Solvable potentials from below for a quartic single well

(a) A particle on the line has H = −d²/dx² + V with V = x⁴/4 − x³/2 + 4x² + x (ħ²/2m = 1). E₀ < E₁ < … are its levels. Bound the first levels from below, each by its own solvable potential, and enclose the spacing E₁ − E₀.
(b) As in (a), with V = 2x⁴ − x³/2 + 4x² + x.
(c) As in (a), with V = 4x⁴ − x³/2 + 4x² + x.

Bounds are rounded outwards (lower ones down, upper ones up). Percentages and bounds on E₁ − E₀ come from the rounded numbers as printed.

(a) By the min–max principle, V ≥ V₀ + C everywhere puts each level at least C above the matching level of V₀. The best V₀ can differ for each n.

Level n = 0. The harmonic potential V₀ = 4x² + 3x/4 has levels eₙ = 2(2n + 1) − 9/256. Since
  V − V₀ + 1/16 = x⁴/4 − x³/2 + x/4 + 1/16 = (1/4)(x² − x − 1/2)² ≥ 0
min–max gives E₀ ≥ 503/256 − 1/16 = 487/256.

Level n = 1. The harmonic potential V₀ = 4x² + 7x/10 has levels eₙ = 2(2n + 1) − 49/1600. Since
  V − V₀ + 1/10 = x⁴/4 − x³/2 + 3x/10 + 1/10 = (1/4)(x² − x − 3/5)² + x²/20 + 1/100 ≥ 0
min–max gives E₁ ≥ 9551/1600 − 1/10 = 9391/1600.

Level n = 2. The harmonic potential V₀ = 625x²/144 + 125x/288 has levels eₙ = (25/12)(2n + 1) − 25/2304. Since
  V − V₀ + 2/5 = x⁴/4 − x³/2 − 49x²/144 + 163x/288 + 2/5 = (1/4)(x² − x − 6/5)² + (7/720)(x − 7/4)² + 589/57600 ≥ 0
min–max gives E₂ ≥ 23975/2304 − 2/5 = 115267/11520.

Upper bounds. The eigenvalues of H on any two-dimensional subspace, its Ritz values, lie above E₀ and E₁ in turn. Take φ = e^(−13x²/12) and the orthogonal χ = xφ. Matrix elements are taken as (g, Hh) = ∫(g′h′ + Vgh). Averaging over the normalized φ², x is Gaussian with mean 0 and variance 3/13, so ⟨x⟩ = 0, ⟨x²⟩ = 3/13, ⟨x³⟩ = 0, ⟨x⁴⟩ = 27/169, ⟨x⁵⟩ = 0 and ⟨x⁶⟩ = 405/2197. Then
  (φ, Hφ) = ⟨x⁴/4 − x³/2 + 313x²/36 + x⟩ = 27/676 + 313/156 = 2075/1014
  (φ, Hχ) = ⟨x⁵/4 − x⁴/2 + 313x³/36 + x² − 13x/6⟩ = −27/338 + 3/13 = 51/338
  (χ, Hχ) = ⟨x⁶/4 − x⁵/2 + 313x⁴/36 + x³ − 13x²/3 + 1⟩ = 405/8788 + 939/676 − 1 + 1 = 3153/2197
  ‖χ‖² = ⟨x²⟩ = 3/13
The Ritz values solve (E − 2075/1014)(E − 1051/169) = 867/8788, so E₀ ≤ 8381/2028 − √((4231/2028)² + 867/8788) < 2.03 and E₁ ≤ 8381/2028 + √((4231/2028)² + 867/8788) < 6.25.

So 1.90 ≤ E₀ ≤ 2.03 and 5.86 ≤ E₁ ≤ 6.25, which gives 3.83 ≤ E₁ − E₀ ≤ 4.35. Numerically (not certified) the levels are 2.019, 6.226 and 10.547, so the lower bounds 1.90, 5.86 and 10.00 miss by 2.8%, 8.7% and 13% of the first spacing.

(b) Level n = 0. The harmonic potential V₀ = 81x²/16 + 27x/32 has levels eₙ = (9/4)(2n + 1) − 9/256. Since
  V − V₀ + 3/16 = 2x⁴ − x³/2 − 17x²/16 + 5x/32 + 3/16 = 2(x² − x/8 − 3/10)² + (17/160)(x + 1/34)² + 403/54400 ≥ 0
min–max gives E₀ ≥ 567/256 − 3/16 = 519/256.

Level n = 1. The harmonic potential V₀ = 25x²/4 + 5x/8 has levels eₙ = (5/2)(2n + 1) − 1/64. Since
  V − V₀ + 29/40 = 2x⁴ − x³/2 − 9x²/4 + 3x/8 + 29/40 = 2(x² − x/8 − 7/12)² + (5/96)(x + 4/5)² + 1/90 ≥ 0
min–max gives E₁ ≥ 479/64 − 29/40 = 2163/320.

Level n = 2. The harmonic potential V₀ = 64x²/9 + 16x/27 has levels eₙ = (8/3)(2n + 1) − 1/81. Since
  V − V₀ + 1105/864 = 2x⁴ − x³/2 − 28x²/9 + 11x/27 + 1105/864 = (x + 5/6)²[2(x − 23/24)² + 7/1440] + 17x²/360 ≥ 0
min–max gives E₂ ≥ 1079/81 − 1105/864 = 31213/2592.

Upper bounds. Take φ = e^(−11x²/8) and the orthogonal χ = xφ. Averaging over the normalized φ², x is Gaussian with mean 0 and variance 2/11, so ⟨x⟩ = 0, ⟨x²⟩ = 2/11, ⟨x³⟩ = 0, ⟨x⁴⟩ = 12/121, ⟨x⁵⟩ = 0 and ⟨x⁶⟩ = 120/1331. Then
  (φ, Hφ) = ⟨2x⁴ − x³/2 + 185x²/16 + x⟩ = 24/121 + 185/88 = 2227/968
  (φ, Hχ) = ⟨2x⁵ − x⁴/2 + 185x³/16 + x² − 11x/4⟩ = −6/121 + 2/11 = 16/121
  (χ, Hχ) = ⟨2x⁶ − x⁵/2 + 185x⁴/16 + x³ − 11x²/2 + 1⟩ = 240/1331 + 555/484 − 1 + 1 = 7065/5324
  ‖χ‖² = ⟨x²⟩ = 2/11
The Ritz values solve (E − 2227/968)(E − 7065/968) = 128/1331, so E₀ ≤ 2323/484 − √((2419/968)² + 128/1331) < 2.29 and E₁ ≤ 2323/484 + √((2419/968)² + 128/1331) < 7.32.

So 2.02 ≤ E₀ ≤ 2.29 and 6.75 ≤ E₁ ≤ 7.32, which gives 4.46 ≤ E₁ − E₀ ≤ 5.30. Numerically (not certified) the levels are 2.263, 7.284 and 13.007, so the lower bounds 2.02, 6.75 and 12.04 miss by 4.8%, 11% and 19% of the first spacing.

(c) Level n = 0. The harmonic potential V₀ = 49x²/9 + 49x/54 has levels eₙ = (7/3)(2n + 1) − 49/1296. Since
  V − V₀ + 1/6 = 4x⁴ − x³/2 − 13x²/9 + 5x/54 + 1/6 = 4(x² − x/16 − 1/5)² + (1/486)(x − 9/5)² + 10721x²/77760 ≥ 0
min–max gives E₀ ≥ 2975/1296 − 1/6 = 2759/1296.

Level n = 1. The harmonic potential V₀ = 196x²/25 + 98x/125 has levels eₙ = (14/5)(2n + 1) − 49/2500. Since
  V − V₀ + 24/25 = 4x⁴ − x³/2 − 96x²/25 + 27x/125 + 24/25 = (x + 2/3)²[4(x − 35/48)² + 467/72000] + (241/9000)(x − 2/3)² ≥ 0
min–max gives E₁ ≥ 20951/2500 − 24/25 = 18551/2500.

Level n = 2. The harmonic potential V₀ = 100x²/9 + 5x/9 has levels eₙ = (10/3)(2n + 1) − 1/144. Since
  V − V₀ + 13/4 = 4x⁴ − x³/2 − 64x²/9 + 4x/9 + 13/4 = 4(x² − x/16 − 9/10)² + (1/1296)(x − 18/5)² + 1879x²/25920 ≥ 0
min–max gives E₂ ≥ 2399/144 − 13/4 = 1931/144.

Upper bounds. Take φ = e^(−5x²/3) and the orthogonal χ = xφ. Averaging over the normalized φ², x is Gaussian with mean 0 and variance 3/20, so ⟨x⟩ = 0, ⟨x²⟩ = 3/20, ⟨x³⟩ = 0, ⟨x⁴⟩ = 27/400, ⟨x⁵⟩ = 0 and ⟨x⁶⟩ = 81/1600. Then
  (φ, Hφ) = ⟨4x⁴ − x³/2 + 136x²/9 + x⟩ = 27/100 + 34/15 = 761/300
  (φ, Hχ) = ⟨4x⁵ − x⁴/2 + 136x³/9 + x² − 10x/3⟩ = −27/800 + 3/20 = 93/800
  (χ, Hχ) = ⟨4x⁶ − x⁵/2 + 136x⁴/9 + x³ − 20x²/3 + 1⟩ = 81/400 + 51/50 − 1 + 1 = 489/400
  ‖χ‖² = ⟨x²⟩ = 3/20
The Ritz values solve (E − 761/300)(E − 163/20) = 2883/32000, so E₀ ≤ 1603/300 − √((421/150)² + 2883/32000) < 2.53 and E₁ ≤ 1603/300 + √((421/150)² + 2883/32000) < 8.17.

So 2.12 ≤ E₀ ≤ 2.53 and 7.42 ≤ E₁ ≤ 8.17, which gives 4.89 ≤ E₁ − E₀ ≤ 6.05. Numerically (not certified) the levels are 2.465, 8.108 and 14.798, so the lower bounds 2.12, 7.42 and 13.40 miss by 6.1%, 12% and 25% of the first spacing.